A strict-correlation bound on the ground state of three electrons hopping on 5 sites of a honeycomb lattice

A finite lattice model has three spin-polarized electrons, at most one per site. Along two unit vectors at 60°, the sites are A (2,0), B (2,1), C (0,2), D (1,2), E (1,3):

    A
     B
  C D
     E

The Coulomb pair energy 120/r is rounded to w = 120, 69, 60, 45 at squared distances r² = 1, 3, 4, 7. An attraction −w to each of C, D and E (−170 on the site itself) gives the rounded site energies v = A −174, B −258, C −359, D −410, E −359. With n_i counting the particles on site i, the Hamiltonian is Ĥ = T + Σ v_i n_i + W, where W is the total repulsion and T hops with amplitude −t = −10 along the bonds AB, BD, CD, DE. E₀ is its lowest eigenvalue.

Bounds are rounded outwards (lower ones down, upper ones up). Gaps come from the printed numbers.

The pair energies are
    B  C   D   E
A 120 60  69  45
B     69 120  69
C        120  69
D            120

Upper bounds. Without hopping, the best configuration (list of occupied sites) is CDE, with repulsion 120 + 69 + 120 = 309 and site energy −1128, so E₀ ≤ −819. A trial vector from diagonalizing 10 states gives E₀ ≤ −821.03825, with ⟨n⟩ = A 0.0004, B 0.04, C 1.00, D 0.96, E 1.00. Gaps are relative to the 2.03825 that hopping gains.

Lower bounds. For any potential u, Ĥ = (T + Σ (v_i + u_i) n_i) + (W − Σ u_i n_i). The first part describes free fermions, and is at least the sum of its lowest filled levels, which are rounded down here. The second is classical, and is at least its minimum over the 10 configurations.
1. Take u = 0. The filled levels sum to −414.26087 − 359.00000 − 355.40468 = −1128.66555. The classical minimum is 174, at ACE. So E₀ ≥ −954.66555 (gap 6556%).
2. Take u = −v, which leaves bare hopping. The filled levels sum to −18.47760 − 7.65367 + 0.00000 = −26.13127. The classical minimum is 309 − 1128 = −819, at CDE. So E₀ ≥ −845.13127 (gap 1182%).
3. Take the mean field of the trial occupations, Σ_{j≠i} w_ij ⟨n_j⟩, rounded and shifted: u = (0, 77, 11, 69, 11). The filled levels sum to −359.28510 − 348.00000 − 330.34454 = −1037.62964. The classical minimum is 207 − 99 = 108, at BCE. So E₀ ≥ −929.62964 (gap 5328%).
4. Maximize over u, which is Kohn–Sham theory with the strictly correlated functional, and round: u = (0, 60, 75, 162, 60). The filled levels sum to −301.15740 − 286.22666 − 245.67606 = −833.06012. The classical minimum is 249 − 237 = 12, at ACD (tied with ADE, BCD, BCE and CDE). So E₀ ≥ −821.06012 (gap 1.1%).

Before u is rounded, mixtures of the free ground states and of the classical minima share one density, A 0.0008, B 0.04, C 1.00, D 0.96, E 1.00 (uncertified). The determinant of the filled levels is itself a trial state, with energy at most −821.0. The gap of 0.02187 has two sources: the trial vector lies 0.00521 above step 4's sum of levels and 0.01666 above its classical minimum. Two of the vector's likeliest configurations are
configuration | repulsion W | Σu | W − Σu above its minimum | probability
CDE | 120 + 69 + 120 = 309 | 297 | 0 | 0.959
BCE | 69 + 69 + 69 = 207 | 195 | 0 | 0.040

Changing the hopping, with u optimized anew and each gap relative to that hopping's gain:
t | E₀ ≥, with u = 0 | E₀ ≥, best u | E₀ ≤ | gap
2 | −954.1 | −819.0800968 | −819.0800620 | 0.043%
8 | −954.5 | −820.3047 | −820.2957 | 0.69%
10 | −954.7 | −821.06012 | −821.03825 | 1.1%
20 | −956.8 | −827.920 | −827.569 | 4.1%
80 | −1026.2 | −953.19 | −946.55 | 5.2%
200 | −1319.1 | −1261.35 | −1252.36 | 2.1%